Stark shift of dichloroarsine at 3 kV/cm

Treat dichloroarsine (SMILES Cl[AsH]Cl) as a rigid rotor with principal axes a, b and c, ignoring nuclear spin. Its calculated dipole (B3LYP/def2-TZVPPD) is 1.93 D along the b axis and 0.35 D along the c axis. With no angular momentum about the field, a state is a function of the field's direction n = (x, y, z) in the frame (a, b, c). In GHz, with its rounded rotational constants, a coupling of 0.5034 per D·kV/cm and L = −i n×∇ on the unit sphere,

H = 6.93 L_x² + 2.45 L_y² + 1.84 L_z² − 2.91y − 0.53z.

Bound its lowest eigenvalue E, and how well 3 kV/cm orients the dipole. All claims are about this model, not about experiment.

Bounds, including derived ones and any figure marked "at least", are rounded outwards (lower ones down, upper ones up), and the field term's minimum is rounded down. Gaps and percentages come from the printed bounds.

The field term alone gives E ≥ −2.95788. To use the kinetic energy, take Barta's bound E ≥ min Hψ/ψ with ψ = exp(k·n). The linear part of this local energy is (8.77k_y − 2.91)y + (9.38k_z − 0.53)z, when k_x = 0, and the rest is −6.93(n×k)_x² − 2.45(n×k)_y² − 1.84(n×k)_z². Cancelling the linear part, with k ≈ (0, 0.332, 0.0565), proves E ≥ −0.786. The better choice k = (0, 0.28, 0.048) has

Hψ/ψ ≈ −0.4544y − 0.0798z − 0.1499x² − 0.016y² + 0.1863yz − 0.5433z².

Add 0.561(x² + y² + z² − 1), which is zero, and complete the squares:

0.4111x² + 0.545(y + 0.1709z − 0.4169)² + 0.001772(z − 0.5952)² − 0.6563.

Done in exact fractions, this gives E ≥ −0.657.

From above, k = (0, 0.32, 0.055) has |⟨n⟩| = coth 2|k| − 1/(2|k|) = 0.210611, with |k| = 0.324692, and energy (0.210611/0.324692)(4.385·0.32² + 4.69·0.055² − 2.91·0.32 − 0.53·0.055). Hence E ≤ −0.3224.

For a convergent ladder, keep the spherical harmonics up to J, and within the rest replace the field term by its minimum, about −2.95788. That lowers H and leaves only shell J + 1 coupled; higher shells lie above 1.84(J + 2)(J + 3) − 2.95788. At J = 0 the coupled levels solve E = −2.91²/[3(5.812 − E)] − 0.53²/[3(6.422 − E)], the rest of shell 1 lies at 1.332, and the bound is the least of all these.

J | lower | Ritz (upper) | gap/|E| | time
0 | −0.47 | 0 | 145% | 6 ms
1 | −0.3245 | −0.3201 | 1.4% | 4 ms
2 | −0.323733 | −0.323719 | 0.0043% | 6 ms
3 | −0.32373133 | −0.32373130 | 9.3×10⁻⁶% | 6 ms

So the exponentials miss E by 103% from below and 0.41% from above, and the ladder passes them at J = 0 and J = 2. Second-order perturbation theory, −(2.91²/8.77 + 0.53²/9.38)/3 = −0.33184, is too low by at least 0.0081. Harmonic libration about the field, with quanta 3.317 and 6.403, gives half their sum less 2.95788, or 1.9021, too high by at least 2.2. Taken alone, the dipole along b gives [−0.31421, −0.31420] and the dipole along c gives [−0.0099749, −0.0099748]; their sum is too low by at least 0.00044.

E is concave in the field, and its slope against the relative field is −√(2.91² + 0.53²)⟨cos⟩, for the angle between dipole and field. At 2.97 and 3.03 kV/cm it is at least −0.31744 and −0.330081, against at most −0.323731 midway. So (−0.31744 + 0.323731)/0.01 ≤ √(2.91² + 0.53²)⟨cos⟩ ≤ (−0.323731 + 0.330081)/0.01, and for dichloroarsine ⟨cos⟩ lies in [0.2126, 0.2147]. The last Ritz state has ⟨n⟩ = (0, 0.211, 0.036), uncertified, for a dipole along (0, 0.984, 0.179). The next eigenvalue of this H, 4.29 above E without a field, lies in [4.150793, 4.150795] by the last row's matrices, which is 4.47452 to 4.47453 above it.

Gaps and ratios use the printed bounds unless stated. Intermediate decimals and uncertified values are each rounded from full precision, but the libration estimate uses the printed ones. The comparisons with E use the table's best bounds, which are tighter than the worked exponentials'.